CH₃ torsion in methyl vinyl ether: the A–E splitting

The CH₃ group of methyl vinyl ether (SMILES C=COC), with the dihedral C–C–O–C near 5°, turns about its C–O bond. In cm⁻¹, on 2π-periodic functions,

H = −5.55 d²/dφ² + V, V = 1314(1 − cos 3φ)/2 − 111(1 − cos 6φ)/2.

V was fitted to MP2/def2-TZVP energies along a relaxed scan, and F = 5.55 comes from the reduced moment of inertia; the rounded numbers define H.

H mixes the waves exp(imφ) only within a class of m modulo 3. Let E_A and E_E be the lowest levels for m ≡ 0 and m ≡ 1, and bound δ = E_E − E_A. All claims are about this model, not about experiment.

Bounds, including derived ones, are rounded outwards (lower ones down, upper ones up). Widths, ratios and the difference of two Ritz values come from the printed numbers.

With c = cos 3φ, V = 546 − 657c + 111c² ≥ 0. The positive function exp(bc) has local energy Hψ/ψ = V + 49.95(bc − b²(1 − c²)). At b = 2 that is 346.2 − 557.1c + 310.8c², least at c = 0.896, so by Barta's inequality both levels are at least 96.55.

In plane waves the diagonal is 5.55m² + 601.5, and m is coupled to m ± 3 by −328.5 and to m ± 6 by 27.75. For E_E keep the 5 waves m = −5, −2, 1, 4, 7, whose diagonal entries are 740.25, 623.7, 607.05, 690.3, 873.45. The lowest eigenvector of this block is about (0.266, 0.560, 0.637, 0.430, 0.163), and gives E_E ≤ 115.3.

Since V ≥ 0 and E_E ≤ 115.3, on the omitted waves H − E_E is at least the diagonal matrix 5.55m² − 115.3, which is 239.9 at m = −8, 439.7 at m = 10, 556.25 at m = −11 and 822.65 at m = 13, and larger beyond. Eliminating them (a Schur complement) therefore takes at most Σₘ H_am H_mb/(5.55m² − 115.3) from the block, as a matrix in a and b. The corners lose 328.5²/239.9 + 27.75²/556.25 = 451.21 at m = −5 and 328.5²/439.7 + 27.75²/822.65 = 246.36 at m = 7; the off-diagonal entries beside them lose −38.0 and −20.7, and the diagonal loses 3.21 at m = −2 and 1.75 at m = 4. With 48.2 subtracted from its diagonal, the lowered block has the positive pivots 240.8, 221.9, 163.4, 116.4, 1.4. So E_E ≥ 48.2.

Keeping more waves of least |m| in each class gives (fewer than 3 do not bound δ, and are left out):

waves | E_A | E_E | δ | width/final δ | time
3 | [−3595, 175] | ≤ 178.6 | no bound | – | 5 ms
5 | [81.8, 113.4] | [48.2, 115.3] | [−66, 34] | 1.4×10⁷ | 20 ms
7 | [104.69, 105.61] | [104.2, 105.9] | [−1.5, 1.3] | 390000 | 30 ms
9 | [105.152, 105.164] | [105.144, 105.175] | [−0.020, 0.023] | 5900 | 50 ms
11 | [105.156823, 105.156835] | [105.15680, 105.15691] | [−4×10⁻⁵, 9×10⁻⁵] | 18 | 90 ms
13 | [105.15682675, 105.15682742] | [105.15683399, 105.15683464] | [6.5×10⁻⁶, 7.9×10⁻⁶] | 0.19 | 100 ms
15 | [105.156826879, 105.156826892] | [105.156834115, 105.156834147] | [7.223×10⁻⁶, 7.268×10⁻⁶] | 0.0062 | 100 ms
17 | [105.156826881826, 105.156826881834] | [105.156834120955, 105.156834121037] | [7.239121×10⁻⁶, 7.239211×10⁻⁶] | 1.2×10⁻⁵ | 100 ms

With 3 waves the omitted floor, 138.75 at |m| = 5, is not above the rounded upper bound 178.6, so E_E has no Schur bound. Barta's bound misses E_A by 8.6, or 1200000 times δ, and the Schur bound overtakes it with 7 waves. The two levels' brackets separate with 13 waves. The difference of two Ritz values is no bound: with 11 waves it is 7.5×10⁻⁵. For methyl vinyl ether the splitting is 217.02 to 217.03 kHz, 1.30×10⁻⁶ of the free rotor's value 5.55 cm⁻¹.

Changing one thing at a time:

change | waves | E_A | δ | lower end/7.239121×10⁻⁶
CD₃ (F = 2.95) | 21 | [76.575, 76.576] | [4.714×10⁻⁹, 4.715×10⁻⁹] | 0.000651
CT₃ (F = 2.09) | 25 | [64.406, 64.407] | [2.970×10⁻¹¹, 2.971×10⁻¹¹] | 4.10×10⁻⁶
cos 6φ term dropped | 19 | [124.89, 124.90] | [3.26784×10⁻⁶, 3.26790×10⁻⁶] | 0.451
coefficient 1314 lowered to 1100 | 17 | [92.540, 92.541] | [3.760×10⁻⁵, 3.761×10⁻⁵] | 5.19
coefficient 1314 raised to 1500 | 19 | [115.11, 115.12] | [1.909×10⁻⁶, 1.910×10⁻⁶] | 0.264

Without the term in cos 6φ H is Mathieu's operator with q = 1314/49.95 ≈ 26.3063. The deep-well formula 299.7·√(2/π)·q^(3/4)·exp(−4√q) gives 3.418×10⁻⁶, which is 1.05 times the certified 3.26784×10⁻⁶.

Gaps and ratios use the printed bounds unless stated. Intermediate decimals and uncertified values are each rounded from full precision. The final splitting is the row with 17 waves.